16 free fermions in a floor plan of seven rectangles

· A B C D
E F G · ·

The lettered columns are 3, 1, 1, 1 and 1 wide, and the rows, from the top, 2 and 1 high. Spinless fermions fill the lowest 16 levels λₙ of the continuum −∇² in their union, which has hard walls. Bound each level and the total energy. How evenly do they spread?

Bounds are rounded outwards (lower ones down, upper ones up). Gaps and percentages come from the printed bounds.

With area 13, the Li–Yau bound on the sum is 2π×16²/13 ≥ 123.7. Cutting the region into rectangles, and freeing each side that isn't entirely wall, lowers every level. A rectangle's levels are π² times the sum of (half-waves/length)² along x and y:

piece | size | hard on | levels/π²
ABCD | 4×2 | left, right, top | (1/4)² + (1/4)² = 1/8; (1/2)² + (1/4)² = 5/16; (1/4)² + (3/4)² = 5/8; (3/4)² + (1/4)² = 5/8; (1/2)² + (3/4)² = 13/16; 1 + (1/4)² = 17/16; (3/4)² + (3/4)² = 9/8; 1 + (3/4)² = 25/16; (1/4)² + (5/4)² = 13/8; (5/4)² + (1/4)² = 13/8; (1/2)² + (5/4)² = 29/16; too high: (3/4)² + (5/4)² = 17/8
E | 3×1 | left, bottom, top | (1/6)² + 1 = 37/36; (1/2)² + 1 = 5/4; (5/6)² + 1 = 61/36; too high: (7/6)² + 1 = 85/36
FG | 2×1 | right, bottom | (1/4)² + (1/2)² = 5/16; (3/4)² + (1/2)² = 13/16; (5/4)² + (1/2)² = 29/16; too high: (1/4)² + (3/2)² = 37/16

Hard partitions raise every level:

piece | size | levels/π²
ABCD | 4×2 | (1/4)² + (1/2)² = 5/16; (1/2)² + (1/2)² = 1/2; (3/4)² + (1/2)² = 13/16; (1/4)² + 1 = 17/16; (1/2)² + 1 = 5/4; 1 + (1/2)² = 5/4; (3/4)² + 1 = 25/16; (5/4)² + (1/2)² = 29/16; 1 + 1 = 2; (1/4)² + (3/2)² = 37/16; too high: (1/2)² + (3/2)² = 5/2
EFG | 5×1 | (1/5)² + 1 = 26/25; (2/5)² + 1 = 29/25; (3/5)² + 1 = 34/25; (4/5)² + 1 = 41/25; 1 + 1 = 2; (6/5)² + 1 = 61/25; too high: (7/5)² + 1 = 74/25

Crouzeix–Raviart levels μₙ on triangles of diameter at most h give 1/λₙ ≤ 1/μₙ + (0.1893h)² (Liu). This proves λ₂₂ ≥ 28.2, which lets the Lehmann–Goerisch method turn 21 piecewise polynomial Ritz functions into lower bounds. Level by level, there are four lower bounds and two upper ones:

n | ≥ cut | ≥ enclosing 7×3 box | ≥ Liu | ≥ Lehmann | ≤ Ritz | ≤ partitioned
1 | 1.23 | 1.29 | 2.50 | 2.5185 | 2.5186 | 3.09
2 | 3.08 | 1.90 | 4.18 | 4.2066 | 4.2067 | 4.94
3 | 3.08 | 2.90 | 6.11 | 6.1667 | 6.1668 | 8.02
4 | 6.16 | 4.31 | 7.74 | 7.8288 | 7.8289 | 10.27
5 | 6.16 | 4.58 | 9.43 | 9.5842 | 9.5844 | 10.49
6 | 8.01 | 5.19 | 10.64 | 10.7691 | 10.7693 | 11.45
7 | 8.01 | 6.13 | 11.29 | 11.4393 | 11.4395 | 12.34
8 | 10.14 | 6.19 | 11.92 | 12.0679 | 12.0681 | 12.34
9 | 10.48 | 7.60 | 12.57 | 12.7462 | 12.7465 | 13.43
10 | 11.10 | 8.34 | 13.53 | 13.7247 | 13.7249 | 15.43
11 | 12.33 | 9.42 | 14.98 | 15.2154 | 15.2160 | 16.19
12 | 15.42 | 10.07 | 17.24 | 17.5481 | 17.5489 | 17.89
13 | 16.03 | 10.67 | 17.56 | 17.8940 | 17.8950 | 19.74
14 | 16.03 | 10.96 | 19.12 | 19.5499 | 19.5544 | 19.74
15 | 16.72 | 11.63 | 19.39 | 19.7373 | 19.7401 | 22.83
16 | 17.88 | 11.68 | 21.34 | 21.8552 | 21.8602 | 24.09

Below, bracketing sums the cut and partitioned columns, and the finer Liu row and the last row sum theirs. The other rows are separate runs. Rows with a polynomial degree use Lehmann–Goerisch and Ritz, on meshes that are plain or graded towards the re-entrant corners. Liu's totals are compared with the last upper bound.

method | size | total ≥ | total ≤ | gap/upper | time
bracketing | 3 and 2 pieces | 161 | 223 | 28% | –
Liu, h = 0.56 | 278 edges | 161.5 | – | 20% | 50 ms
Liu, h = 0.14 | 4712 edges | 199.5 | – | 1.7% | 0.6 s
degree 2 | 79 functions | no bound, as Ritz value 21 is 36.65 | 228.4 | – | 6 ms
degree 3 | 193 functions | no bound, as Ritz value 21 is 28.23 | 205.0 | – | 10 ms
degree 3, graded | 397 functions | 182 | 205 | 11% | 50 ms
degree 5, graded | 1731 functions | 202.851 | 202.869 | 0.0089% | 0.1 s

A uniform gas would have 1.23 particles per unit area. The trial determinant has these densities, uncertified and rounded one by one:

   · 1.27 1.58 1.28 0.99
1.07 1.39 1.17    ·    ·